Glauber dynamics of the Ising model with mixed couplings in a field on the ruby lattice 3.4.6.4

Every site of the ruby lattice 3.4.6.4 (each site has 2 hexagon bonds and 2 triangle bonds) has a spin + or −. A configuration's weight has a factor 5/4 per hexagon bond with equal spins, 1/2 per triangle bond with equal spins and 2 per +. At rate 1 each site is redrawn given the rest. Bound the generator's least nonzero decay rate Δ, for all large periodic systems whose sides are multiples of 6 cells.

All bounds and ranges are rounded outwards (lower limits down, upper ones up). The percentage width comes from the printed bounds.

Dobrushin's bound. A one-site difference between two coupled copies heals at rate 1. It spreads to a neighbour no faster than its influence, the total variation by which it changes that neighbour's law. So Δ ≥ 1 − Σ influence. Throughout, outside neighbours are treated as independent, even if shared or adjacent, which only adds cases. A site's law, as one neighbour (the partner) changes, with one row for each value of its odds:
other neighbours | odds +:− without the partner | P(+) if the partner is +, − | influence
hexagon bond:
hexagon +, triangle ++ | 5:8 | 25/57, 1/3 | 2/19
hexagon +, triangle +− | 5:2 | 25/33, 2/3 | 1/11
hexagon +, triangle −− | 10:1 | 25/27, 8/9 | 1/27
hexagon −, triangle ++ | 2:5 | 1/3, 8/33 | 1/11
hexagon −, triangle +− | 8:5 | 2/3, 32/57 | 2/19
hexagon −, triangle −− | 32:5 | 8/9, 128/153 | 8/153
triangle bond:
hexagon ++, triangle + | 25:16 | 25/57, 25/33 | 200/627
hexagon ++, triangle − | 25:4 | 25/33, 25/27 | 50/297
hexagon +−, triangle + | 1:1 | 1/3, 2/3 | 1/3
hexagon +−, triangle − | 4:1 | 2/3, 8/9 | 2/9
hexagon −−, triangle + | 16:25 | 8/33, 32/57 | 200/627
hexagon −−, triangle − | 64:25 | 32/57, 128/153 | 800/2907
Here 1 − (2·2/19 + 2·1/3) gives Δ ≥ 7/57.

Pairs. Minus the generator is a sum H of projectors hₓ = 1 − (conditional average over site x), which commute unless adjacent, so H² ≥ H + Σ{h,h′} over bonds. Also {h,h′} ≥ −c(h + h′), with c the two sites' maximal correlation given the rest. The largest distinct values:
bond | their odds without each other | joint weights | c²
hexagon | 5:8, 5:8 | [[25,32], [32,64]] | 576²/(57·96·57·96) = 4/361
triangle | 1:1, 1:1 | [[1,2], [2,1]] | 3²/(3·3·3·3) = 1/9
So the largest c on each bond equals the largest influence, and this gains nothing on Dobrushin.

The coefficient of h may depend on the other sites, which h leaves alone. An exact check shows {h,h′} + ah + a′h′ ≥ 0 with these a, listed by the site's odds without its partner, for partner +, −:
hexagon bond: 5:8 → 0.13, 0.1; 10:1 → 0.11, 0.01; 8:5 → 0.12, 0.1; 32:5 → 0.06, 0.05; 5:2 → 0.1, 0.08; 2:5 → 0.11, 0.09
triangle bond: 25:16 → 0.27, 0.42; 64:25 → 0.27, 0.35; 25:4 → 0.16, 0.29; 1:1 → 0.29, 0.39; 4:1 → 0.21, 0.36; 16:25 → 0.31, 0.33
Over its bonds, a site's a add up, for example, to 2·0.13 + 2·0.27 = 0.8 amid hexagon ++, triangle ++; 2·0.1 + 0.42 + 0.16 = 0.78 amid hexagon ++, triangle +−; 0.1 + 0.11 + 2·0.29 = 0.79 amid hexagon +−, triangle ++; 0.12 + 0.08 + 0.39 + 0.21 = 0.8 amid hexagon +−, triangle +−; 0.01 + 0.06 + 2·0.36 = 0.79 amid hexagon +−, triangle −−; 2·0.09 + 2·0.31 = 0.8 amid hexagon −−, triangle ++; 2·0.1 + 0.27 + 0.33 = 0.8 amid hexagon −−, triangle +−. The largest possible sum is 0.8, so Δ ≥ 0.2.

Clusters. A semidefinite program shares the products in H² among the bonds and the connected sets of k sites, so that each set's Σb{h,h′} + Σah is ≥ 0 for every boundary. Then Δ ≥ 1 − Σa, summed over the sets that contain a site.
k | shapes | boundary cases | Δ ≥ (each a constant) | Δ ≥ (each a depends on the neighbours) | unknowns in the latter | seconds
2 | 2 | 42 | 0.122 | 0.227 | 24 | 0.05
3 | 3 | 259 | 0.485 | 0.502 | 100 | 0.7
4 | 7 | 1645 | 0.491 | 0.506 | 273 | 26
Without the positive products of non-neighbours, k = 4 gives 0.503.

Upper bound. Δ ≤ ⟨H²⟩/⟨H⟩ for any test function. Take Σεₓuₓ, with u = 1, −1 on +, − and ε having phases in multiples of π/3 whose differences have mean cosine 1 on hexagon bonds and −1/2 on triangle bonds (averaging over the pattern's symmetric images gives every such bond that mean). With dₓ = hₓuₓ, the ratio is 1 + 2Σ_bonds Re(ε*ε′)⟨dd′⟩/Σ_sites |ε|²⟨d²⟩. Each average lies between its extremes over all boundary conditions of a surrounding patch:
patch | ⟨d²⟩ | ⟨dd′⟩ hexagon | ⟨dd′⟩ triangle | Δ ≤
8 sites (0.02 s) | 0.755 to 0.839 | −0.0799 to −0.0639 | 0.201 to 0.25 | 0.609
10 sites (0.02 s) | 0.774 to 0.83 | −0.0792 to −0.0661 | 0.212 to 0.246 | 0.586
14 sites (0.04 s) | 0.794 to 0.822 | −0.077 to −0.0708 | 0.224 to 0.235 | 0.556
20 sites (1 s) | 0.801 to 0.816 | −0.0759 to −0.0727 | 0.225 to 0.234 | 0.547
Per cell, the last is 1 + (−12·0.0727 − 6·0.225)/(6·0.816). So 0.506 ≤ Δ ≤ 0.547, a width of 7.5% of the upper bound.